A quantum dot of 23 unit cubes in two layers

Layer 1:
A B C · ·
D E F G H
I J K L M

Layer 2:
· · · · ·
N O P Q R
S T U V W

Layers are stacked along z, with x to the right and y up the page. Bound the lowest eigenvalue λ of the continuum −∇² in the union of A to W, with ψ = 0 on its surface. How is the kinetic energy shared between the directions?

Bounds, including the ranges in percent, are rounded outwards (lower ones down, upper ones up). Gaps and those ranges come from the printed bounds.

Enlarging the dot lowers λ, so the enclosing 5×3×2 box gives λ ≥ π²(1/25 + 1/9 + 1/4) ≥ 3.958. The ball of the same volume 23, with a radius just under 1.7642, lies lower too (Faber–Krahn), so λ ≥ π²/1.7642² ≥ 3.171. Along a wall-to-wall chord of length ℓ, the kinetic energy is at least π²/ℓ² per unit probability. Summed over the axis-parallel chords through a point, 1/ℓ² is 1/25 + 1/9 + 1/4 = 361/900 in D, E, F, I, J and K; 1/25 + 1/4 + 1/4 = 27/50 in G, H, L, M, N, O, P, Q, R, S, T, U, V and W; 1/9 + 1/9 + 1 = 11/9 in A, B and C. So λ ≥ 361π²/900 ≥ 3.958.

A plane section, which costs at least its own lowest level (certified separately), can replace two of the chords. Each cube then pays for its section and for the chord normal to it.

normal | sections and their lower bounds | a cheapest cube | λ ≥
x | ADINS, BEJOT, CFKPU 4.69; GLQV, HMRW 4.93 | D: 4.69 + π²/25 | 5.08
y | DEFGHNOPQR, IJKLMSTUVW 2.86; ABC 10.96 | D: 2.86 + π²/9 | 3.95
z | ABCDEFGHIJKLM 1.90; NOPQRSTUVW 2.86 | D: 1.90 + π²/4 | 4.36

The inscribed 5×2×2 box DEFGHIJKLMNOPQRSTUVW gives λ ≤ 27π²/50 ≤ 5.330. A better trial state mixes the normalized ground states of two boxes, each extended by zero: u₁ on DEFGHIJKLMNOPQRSTUVW (5×2×2, level 5.330) and u₂ on ABCDEFIJK (3×3×1, level 12.07). Where they overlap, (∫uᵢuⱼ, ∫∇uᵢ·∇uⱼ) is (0.356, 1.42) for u₁u₂. These are rounded to the safe side, and ψ = 25u₁ + 2u₂ has ∫ψ² ≥ 664.6 and ∫|∇ψ|² ≤ 3521.53, so λ ≤ 5.299.

Hersch's method gives each shared face its own number p, and adds p∫ψ² over that face to the energy on one side and −p∫ψ² on the other, which changes nothing in total. Each cube then separates into intervals with these Robin coefficients at their ends (∞ at walls), and λ is at least the lowest cube's level. The table gives each interval's two coefficients and its ground state, with rounded constants and coordinates measured within the cube, and adds up the exact levels, each rounded down.

cube | x ends: ground state | y | z | level ≥
A | (∞, −0.8): sin(0.759x) | (−2.36, ∞): sinh(2.31(1−y)) | (∞, ∞): sin(πz) | 0.576 − 5.357 + 9.869 = 5.088
B | (0.8, −0.26): sin(0.530x + 0.58) | (−2.3, ∞): sinh(2.25(1−y)) | (∞, ∞): sin(πz) | 0.280 − 5.060 + 9.869 = 5.089
C | (0.26, ∞): sin(1.72(1−x)) | (−2.8, ∞): sinh(2.78(1−y)) | (∞, ∞): sin(πz) | 2.961 − 7.720 + 9.869 = 5.110
D | (∞, −0.83): sin(0.702x) | (0.16, 2.36): sin(1.22(1−y) + 0.48) | (∞, 0.34): sin(1.76z) | 0.492 + 1.495 + 3.102 = 5.089
E | (0.83, −0.09): cos(0.728x − 0.85) | (0.14, 2.3): sin(1.20(1−y) + 0.48) | (∞, 0.34): sin(1.76z) | 0.529 + 1.450 + 3.102 = 5.081
F | (0.09, 0.54): cos(0.746x − 0.12) | (0.1, 2.8): sin(1.24(1−y) + 0.42) | (∞, 0.28): sin(1.73z) | 0.557 + 1.527 + 2.996 = 5.080
G | (−0.54, 0.93): sinh(0.315(1−x) + 0.35) | (0.08, ∞): sin(1.62(1−y)) | (∞, 0.05): sin(1.60z) | −0.100 + 2.624 + 2.566 = 5.090
H | (−0.93, ∞): sin(0.455(1−x)) | (−0.02, ∞): sin(1.56(1−y)) | (∞, −0.01): sin(1.56z) | 0.207 + 2.427 + 2.447 = 5.081
I | (∞, −0.82): sin(0.722x) | (∞, −0.16): sin(1.46y) | (∞, −0.02): sin(1.56z) | 0.520 + 2.136 + 2.427 = 5.083
J | (0.82, −0.11): cos(0.706x − 0.86) | (∞, −0.14): sin(1.48y) | (∞, −0.03): sin(1.55z) | 0.497 + 2.179 + 2.407 = 5.083
K | (0.11, 0.31): cos(0.630x − 0.17) | (∞, −0.1): sin(1.50y) | (∞, −0.02): sin(1.56z) | 0.396 + 2.263 + 2.427 = 5.086
L | (−0.31, 0.97): sin(0.542(1−x) + 0.51) | (∞, −0.08): sin(1.52y) | (∞, 0.01): sin(1.58z) | 0.293 + 2.304 + 2.487 = 5.084
M | (−0.97, ∞): sin(0.299(1−x)) | (∞, 0.02): sin(1.58y) | (∞, 0.01): sin(1.58z) | 0.089 + 2.507 + 2.487 = 5.083
N | (∞, −0.82): sin(0.722x) | (0.19, ∞): sin(1.68(1−y)) | (−0.34, ∞): sin(1.32(1−z)) | 0.520 + 2.833 + 1.738 = 5.091
O | (0.82, −0.1): cos(0.715x − 0.85) | (0.19, ∞): sin(1.68(1−y)) | (−0.34, ∞): sin(1.32(1−z)) | 0.510 + 2.833 + 1.738 = 5.081
P | (0.1, 0.39): cos(0.673x − 0.15) | (0.15, ∞): sin(1.66(1−y)) | (−0.28, ∞): sin(1.37(1−z)) | 0.452 + 2.758 + 1.874 = 5.084
Q | (−0.39, 0.95): sin(0.399(1−x) + 0.40) | (0.05, ∞): sin(1.60(1−y)) | (−0.05, ∞): sin(1.54(1−z)) | 0.159 + 2.566 + 2.366 = 5.091
R | (−0.95, ∞): sin(0.385(1−x)) | (−0.01, ∞): sin(1.56(1−y)) | (0.01, ∞): sin(1.58(1−z)) | 0.148 + 2.447 + 2.487 = 5.082
S | (∞, −0.82): sin(0.722x) | (∞, −0.19): sin(1.44y) | (0.02, ∞): sin(1.58(1−z)) | 0.520 + 2.072 + 2.507 = 5.099
T | (0.82, −0.12): cos(0.696x − 0.87) | (∞, −0.19): sin(1.44y) | (0.03, ∞): sin(1.59(1−z)) | 0.484 + 2.072 + 2.527 = 5.083
U | (0.12, 0.32): cos(0.645x − 0.18) | (∞, −0.15): sin(1.47y) | (0.02, ∞): sin(1.58(1−z)) | 0.415 + 2.158 + 2.507 = 5.080
V | (−0.32, 0.95): sin(0.518(1−x) + 0.50) | (∞, −0.05): sin(1.54y) | (−0.01, ∞): sin(1.56(1−z)) | 0.268 + 2.366 + 2.447 = 5.081
W | (−0.95, ∞): sin(0.385(1−x)) | (∞, 0.01): sin(1.58y) | (−0.01, ∞): sin(1.56(1−z)) | 0.148 + 2.487 + 2.447 = 5.082

Hence λ ≥ 5.080, set by F and U, which equals the planes' 5.08. Subdividing tightens this. Each row below uses the optimal p on its grid for the lower bound, and Rayleigh–Ritz with piecewise triquadratic functions for the upper one. Graded parts grow as 1:3:5 from both ends.

parts per side | numbers p | functions | lower | upper | gap/upper | time
1 | 41 | 91 | 5.085 | 5.241 | 3.0% | 8 ms
2 equal | 440 | 1063 | 5.124 | 5.194 | 1.3% | 50 ms
4 equal | 3968 | 10063 | 5.153 | 5.186 | 0.64% | 1.0 s
4 graded | 3968 | 10063 | 5.162 | 5.185 | 0.44% | 1.1 s
6 graded | 13896 | 35831 | 5.171 | 5.183 | 0.23% | 14 s

Let T be the ground state's kinetic energy along one axis. Multiplying that term by t is the same as dividing lengths along the axis by √t, and the new level is at most 5.183 + (t − 1)T.

axis | t | lower | upper | hence
x | 0.64 | 5.010 | 5.034 | T ≤ 0.481
x | 1.44 | 5.343 | 5.365 | T ≥ 0.363
y | 0.64 | 4.358 | 4.372 | T ≤ 2.30
y | 1.44 | 6.108 | 6.146 | T ≥ 2.10
z | 0.64 | 4.230 | 4.256 | T ≤ 2.65
z | 1.44 | 6.275 | 6.296 | T ≥ 2.48

With 5.171 ≤ λ ≤ 5.183, T is 7% to 10% of λ along x (the best trial state has 8.0%), 40% to 45% of λ along y (the best trial state has 42.9%) and 47% to 52% of λ along z (the best trial state has 49.1%).